The order of the low levels of BeH₄⁶⁺ (centred tetrahedron, R = 1.5 bohr)

Two electrons move in the continuum around fixed nuclei: H(1), H(2), H(3) and H(4) form a regular tetrahedron, at a distance R from Be at its centre, where R = 1.5. In atomic units Ĥ = h₁ + h₂ + 1/r₁₂, with h = −∇²/2 − 4/r_Be − 1/r_H(1) − 1/r_H(2) − 1/r_H(3) − 1/r_H(4). Energies omit the nuclear repulsion, 4·4/1.5 + 6·1/2.45 ≈ 13.116. The point group is Td, with Be at (0, 0, 0) and H(1) at (0.87, 0.87, 0.87) and the others placed by symmetry. Levels are numbered 1¹A₁, 2¹A₁, … in each sector. How much of their order can be proved?

Bounds are rounded outwards (lower ones down, upper ones up). Gaps come from the printed numbers.

The states of h below −2.35 are counted by the eigenvalues above 1 of its Birman–Schwinger kernel. Expanding that in 1425 Sturmians, with a bound on the rest, shows that eigenvalue number 15 is at most 0.955, so there are only 14: 3×a₁ + 3×t₂ + e. Gaussian orbitals |i⟩ approximate those, and 2×a₁ + 3×t₂ + e more allow for correlation. Bounds on their residuals prove h ≥ Σ eᵢ|i⟩⟨i| − 2.35(1 − P), where P projects on all 27. These are the main ones used below, with their radius about the centre of charge, their mean inverse distance from each kind of centre (which shows where they sit) and their e:

orbital | √⟨r²⟩ | ⟨1/r_Be⟩ | ⟨1/r_H(1)⟩ | e
1a₁ | 0.433 | 4.00 | 0.67 | −10.668
1t₂ | 1.23 | 1.06 | 0.68 | −4.624
2a₁ | 1.42 | 1.13 | 0.67 | −4.546
2t₂ | 1.75 | 0.71 | 0.65 | −3.117

Without repulsion a configuration has its bare energy, the sum of its e. A state with an electron outside P is only known to lie above −10.668 − 2.35 = −13.018, a ceiling on every bound from these orbitals. Bazley's projection restores part of the repulsion: by Cauchy–Schwarz, 1/r₁₂ is at least the operator that is (Q r₁₂ Q)⁻¹ on a set Q of configurations and 0 elsewhere, so that replacement lowers every level. Here Q holds all 729 products, and the true Ĥ in the same space gives upper bounds (15 s). Each gap is relative to the level's distance below the one-electron ion at −10.667.

level | leading configuration (uncertified) | its bare energy | lower | upper | gap
1¹A₁ | (1a₁)² 98% | −10.668 − 10.668 = −21.336 | −19.204 | −18.976 | 2.7%
1³A₁ | 1a₁ 2a₁ 98% | −10.668 − 4.546 = −15.214 | −14.431 | −14.417 | 0.37%
1³T₂ | 1a₁ 1t₂ 97% | −10.668 − 4.624 = −15.292 | −14.401 | −14.384 | 0.46%
1¹T₂ | 1a₁ 1t₂ 95% | −10.668 − 4.624 = −15.292 | −14.321 | −14.289 | 0.88%
2¹A₁ | 1a₁ 2a₁ 95% | −10.668 − 4.546 = −15.214 | −14.297 | −14.228 | 1.9%
2³T₂ | 1a₁ 2t₂ 97% | −10.668 − 3.117 = −13.785 | −13.135 | −13.111 | 0.98%
2¹T₂ | 1a₁ 2t₂ 95% | −10.668 − 3.117 = −13.785 | −13.121 | −13.091 | 1.2%

The same calculation puts every other level at −13.018 or above, so exactly 2·1 + 3·3 + 2·9 = 29 states lie lower, counting each level's spin and spatial degeneracy. The proved order is 1¹A₁ < 1³A₁ < 1³T₂ < {1¹T₂, 2¹A₁} < {2³T₂, 2¹T₂}, with overlapping enclosures in braces. Repulsion puts 1³A₁ below 1¹T₂, although 1a₁ 2a₁ starts 0.078 above 1a₁ 1t₂.

Separate Temple–Lehmann bounds with correlated Gaussians narrow 1¹A₁ to [−18.989913, −18.9898606], 1³A₁ to [−14.421591, −14.421021], 1³T₂ to [−14.387939, −14.387657] and 2¹A₁ to [−14.24325, −14.24284]. That sharpens the order to 1¹A₁ < 1³A₁ < 1³T₂ < 1¹T₂ < 2¹A₁ < {2³T₂, 2¹T₂}.

Where one configuration makes up at least half of both a triplet and a singlet of the same symmetry, the best of these enclosures test Hund's rule. The means are those of the pure configuration in each spin:

configuration | levels | ⟨r₁₂⟩ | ⟨1/r₁₂⟩ | singlet − triplet | lower level
1a₁ 2a₁ | 1³A₁, 2¹A₁ | 1.40, 1.37 | 0.822, 1.04 | [0.177771, 0.178751] | triplet
1a₁ 1t₂ | 1³T₂, 1¹T₂ | 1.25, 1.17 | 0.953, 1.11 | [0.066657, 0.098939] | triplet
1a₁ 2t₂ | 2³T₂, 2¹T₂ | 1.70, 1.69 | 0.688, 0.720 | [−0.010, 0.044] | undecided